Grand potential of free fermions on a two-dimensional net with coordination 2 and 4 at T = 1/4

The infinite net has sites A, B and C in each cell (r₁,r₂). The bonds are A–B, A–B(1,0), A–B(1,−1), A–C(0,−1), B–C and their translates, where a bare letter means cell 0. Spinless fermions hop with the one-particle matrix h, whose elements are −1 on every bond, with site energies 1 on A, B and −1 on C measured from the chemical potential. With Boltzmann's constant 1, bound W = 1/6 − T ln 2 − Ω, where Ω is the grand potential per site.

Bounds are rounded outwards (lower ones down, upper ones up), and the gaps between them come from the printed numbers.

Over h's eigenvalues ε, Ω = ⟨ε⟩/2 − T⟨ln 2cosh(ε/2T)⟩. So W is the mean of g(x) = (1/4) ln cosh(2√x) over the spectrum of x = h². As a sum of T ln(1 + x/ν²) over Matsubara frequencies ν, g has derivatives of alternating sign. The largest absolute row sum of h is 5, so x ≤ 25.

Summing the squares in a row of hᵏ gives the diagonal of h²ᵏ.
At A and B, h²: 5×1² = 5; h⁴: 5² + 3×2² + 10×1² = 47; h⁶: 11² + 3×10² + 6² + 2×3² + 6×2² + 14×1² = 513; h⁸: 47² + 3×26² + 2×17² + 4×15² + 10² + 2×8² + 2×7² + 3×4² + 13×2² + 16×1² = 6157.
At C, h²: 3×1² = 3; h⁴: 3² + 6×1² = 15; h⁶: 2×6² + 3² + 16×1² = 97; h⁸: 15² + 2×10² + 4×8² + 2×4² + 10×2² + 18×1² = 771.

For k = 0, 1, …, the moments mₖ = ⟨xᵏ⟩ begin 1, 13/3, 109/3, 1123/3, 13085/3, 164663/3, 2178331/3, 29805929/3. The means of (25 − x)xᵏ begin 62/3, 72, 534, 14990/3, 54154, 1938244/3.

A Gauss, Radau or Lobatto rule replaces the spectrum by a few weighted nodes with the same moments up to order K, fixing none, one or both ends of x's range as nodes. The others are the roots of a polynomial that is orthogonal under the weight which vanishes at those ends. The rule integrates a Hermite interpolant of g, whose remainder has one sign, so rules with a node at 0 give lower bounds and the others upper bounds.
K = 1: Lobatto gives (62/75) g(0) + (13/75) g(25), so W ≥ 0.403.
   Gauss gives g(13/3), so W ≤ 0.868.
K = 2: Radau gives (158/327) g(0) + (169/327) g(109/13), so W ≥ 0.658.
   Radau gives 0.9605 g(108/31) + (79/2001) g(25) ≈ 0.730 + 0.092, so W ≤ 0.822.
K = 3: Lobatto gives 0.4384 g(0) + 0.5521 g(89/12) + 0.009542 g(25) ≈ 0 + 0.656 + 0.022, so W ≥ 0.678.
   Gauss, from the roots of 79x² − 976x + 1359, gives 0.7014 g(1.600) + 0.2986 g(10.75) ≈ 0.323 + 0.438, so W ≤ 0.761.
K = 4: Radau, from the roots of 1359x² − 23849x + 82568, gives 0.34637 g(0) + 0.50078 g(4.745) + 0.15285 g(12.804) ≈ 0 + 0.4587 + 0.2470, so W ≥ 0.705.
   Radau, from the roots of 13167x² − 145837x + 167859, gives 0.64770 g(1.3047) + 0.3493 g(9.771) + 0.003010 g(25) ≈ 0.2593 + 0.4854 + 0.0070, so W ≤ 0.752.
K = 5: Lobatto, from the roots of 167859x² − 2769453x + 8891006, gives 0.3328 g(0) + 0.4853 g(4.365) + 0.1812 g(12.13) + 0.0006637 g(25) ≈ 0 + 0.4229 + 0.2841 + 0.0015, so W ≥ 0.708.
   Gauss, from the roots of 42899x³ − 881787x² + 4199560x − 2218358, gives 0.4816 g(0.6021) + 0.4119 g(6.282) + 0.1065 g(13.67) ≈ 0.109 + 0.445 + 0.178, so W ≤ 0.732.

Gaps are relative to the last row's midpoint, W ≈ 0.719, and some odd K are skipped.
K | W ≥ | W ≤ | gap/W
6 | 0.714 | 0.730 | 2.2%
7 | 0.7151 | 0.7224 | 1.0%
8 | 0.7166 | 0.7215 | 0.68%
10 | 0.7176 | 0.7193 | 0.24%
12 | 0.71824 | 0.71883 | 0.082%
14 | 0.71843 | 0.71868 | 0.035%
16 | 0.718493 | 0.718593 | 0.014%
18 | 0.718511 | 0.718552 | 0.0057%
20 | 0.718520 | 0.718537 | 0.0024%
These rules and 20 exact moments took 0.2 s. The high-temperature series begins 13/6 − 109/9 + 17968/135 − 355912/189 ≈ −1760, with growing terms. Over a range of T, K = 8 gives:
T | W ≥ | W ≤
1 | 0.423956 | 0.423958
1/2 | 0.59876 | 0.59906
1/4 | 0.7166 | 0.7215
1/8 | 0.779 | 0.797
1/16 | 0.810 | 0.839

The derivatives of ½√x tanh(√x/2T) and of √x alternate too. At K = 20, the first gives the energy −0.68167 ≤ ⟨H − μN⟩ ≤ −0.68153 per site, hence for the entropy s = (⟨H − μN⟩ − Ω)/T, 0.17388 ≤ s ≤ 0.17451. The second gives −0.7016 ≤ Ω ≤ −0.6917 at T = 0.